The Hartree–Fock weight in cis-1,2-dichloroethylene, from energy moments

cis-1,2-Dichloroethylene, C₂H₂Cl₂, has the SMILES Cl/C=C\Cl, whose order numbers its heavy atoms. It is held planar, with these (y, z) in Å and their images under y → −y: Cl1 (1.62, −1.25), C2 (0.67, 0.16), H on C2 (1.22, 1.09). Ĥ is the Coulomb Hamiltonian of 24 electrons (24 more are frozen) in 14 orbitals: 6a₁² 6b₂² 7a₁² 7b₂² 8a₁² 9a₁² 8b₂² 2b₁² 2a₂² 10a₁² 9b₂² 3b₁² of Hartree–Fock (RHF) in cc-pVDZ, and the lowest 2 of the 6 virtual combinations closest to the STO-3G space. Its rounded integrals define a finite-basis problem, not the continuum one. Energies are in mEh, with totals counted from E(RHF) = −995.878 Eh. The Fock levels are 6a₁ −1202, 6b₂ −1140, 7a₁ −996, 7b₂ −783 (26% on H), 8a₁ −699, 9a₁ −618, 8b₂ −556, 2b₁ −549, 2a₂ −488, 10a₁ −470, 9b₂ −454, 3b₁ −361, 3a₂ 240 and 11a₁ 313. Percentages are uncertified weights of orbitals on atoms (all H together) and, below, of vectors in excitations i → a of the RHF determinant (only the largest are listed).

ψ is the lowest of 857 ¹A₁ states (in C₂v), with energy E₀. Bound w = |⟨Φ|ψ⟩|², for the RHF determinant Φ, from its Lanczos coefficients a_k (diagonal) and b_k, which encode its energy moments, and a sharp floor under the second level. Bounds are rounded outwards. Widths are taken from the printed bounds; other table entries, intermediate steps and diagnostics use unrounded values.

As exceptions, (V/D)², the share of the variance and the share of the slack come from the printed numbers.

The second ¹A₁ level (85% 2a₂ → 3a₂), rounded down, is β = 425. A verified Cholesky factorization of Ĥ − β plus a rank-one term proves that only ψ lies below it (this step needs the whole matrix, and is not timed below). So w is Φ's whole weight below 425. These are the heaviest excitations in ψ, each with the norm V and mean energy D of its part of ĤΦ, and the first-order weight (V/D)² (all uncertified):
excitation | coupling V | energy D | (V/D)² | weight in ψ
3b₁² → 3a₂² | 94 | 724 | 0.017 | 0.019
2b₁ 3b₁ → 3a₂² | 85 | 1017 | 0.0070 | 0.012
2b₁² → 3a₂² | 55 | 1162 | 0.0022 | 0.0026
9a₁² → 11a₁² | 69 | 1324 | 0.0027 | 0.0020
9a₁ 2a₂ → 3a₂ 11a₁ | 56 | 1275 | 0.0019 | 0.0016

Their V² make up 60% of the variance, b₁² = 212.53². With a₁ = 0, Cantelli's inequality gives w ≥ 425²/(425² + 212.53²) ≈ 0.799. Next, a₂ = 1342.18, so the Ritz values are 671.09 ∓ √(671.09² + 212.53²) = −32.85 and 1375.03. As E₀ is below the first, averaging (Ĥ − 1375.03)² in Φ gives w ≤ (212.53² + 1375.03²)/1407.88² ≈ 0.977 (Gauss). For the other side, the pivots of the Lanczos matrix minus β start from d₁ = −425, with d₂ = 1342.18 − 425 + 212.53²/425 = 1023.5. Closing the chain with a* = β + b₂²/d₂ = 425 + 672.46²/1023.5 = 866.8 makes β an eigenvalue, with the levels −50.2, 425 and 1834.2 (Gauss–Radau) and the lowest eigenvector (1, −0.2363, 0.1733). No spectrum with these moments has less weight below β (Chebyshev–Markov–Stieltjes), so w ≥ 1/(1 + 0.2363² + 0.1733²) ≈ 0.920.

Repeating this for 8 steps (5 ms to find a_k and b_k), the lowest levels also enclose E₀ (Lehmann, Ritz). The last column uses the uncertified w = 0.95611:
k | a_k | b_k | d_k | a* | E₀ ≥ | E₀ ≤ | w ≥ | w ≤ | width/(1 − w)
1 | 0 | 213 | −425 | 319 | −106.3 | 0 | 0.799 | 1 | 4.6
2 | 1342 | 672 | 1023 | 867 | −50.3 | −32.8 | 0.920 | 0.977 | 1.3
3 | 1892 | 863 | 1025 | 1151 | −43.4 | −39.3 | 0.944 | 0.963 | 0.43
4 | 2502 | 1116 | 1351 | 1347 | −41.9 | −40.7 | 0.9520 | 0.9581 | 0.14
5 | 3209 | 1310 | 1862 | 1346 | −41.40 | −41.11 | 0.9547 | 0.9567 | 0.046
6 | 3585 | 1299 | 2238 | 1178 | −41.244 | −41.183 | 0.95579 | 0.95626 | 0.011
7 | 2792 | 1135 | 1613 | 1224 | −41.215 | −41.200 | 0.95602 | 0.95615 | 0.0030
8 | 3056 | 1179 | 1832 | 1183 | −41.2079 | −41.2046 | 0.956088 | 0.956120 | 0.00073

At k = 3, 64% of the slack is in the lower bound, whose spectrum puts 0.037 at 425. The true second level has 1.4×10⁻⁵, and the heaviest excited levels have 0.024 at 627 (76% 3b₁² → 3a₂²), 0.0018 at 724 (88% 3b₁² → 11a₁²) and 0.0047 at 847 (48% 2b₁ 3b₁ → 3a₂²), uncertified. Lowering β to 192 or 52 would leave w ≥ 0.904 or 0.716. Knowing E₀ = −41.21 would give Eckart's w ≥ 425/466.21 ≈ 0.911, and Gordon's w ≤ 1/(1 + (41.21/212.53)²) ≈ 0.964, and then [0.9485, 0.9575] at k = 2, [0.9543, 0.9564] at k = 3 and [0.95564, 0.95617] at k = 4.

Varying C2–C3 (moving its two sides rigidly), with new orbitals each time:
C2–C3 | b₁ | a₂ | b₂ | β | w ≥ (Cantelli) | w at k = 2 | w later | heaviest excitation
1.20 Å | 210 | 1418 | 629 | 441 | 0.814 | [0.935, 0.980] | [0.9649, 0.9682] at k = 4 | 1.0% 2b₁ 3b₁ → 3a₂²
1.34 Å | 213 | 1342 | 672 | 425 | 0.799 | [0.920, 0.977] | [0.9547, 0.9567] at k = 5 | 1.9% 3b₁² → 3a₂²
1.60 Å | 219 | 1241 | 742 | 361 | 0.731 | [0.877, 0.972] | [0.9236, 0.9254] at k = 6 | 5.0% 3b₁² → 3a₂²

So w falls at each step from 1.20 Å to 1.60 Å.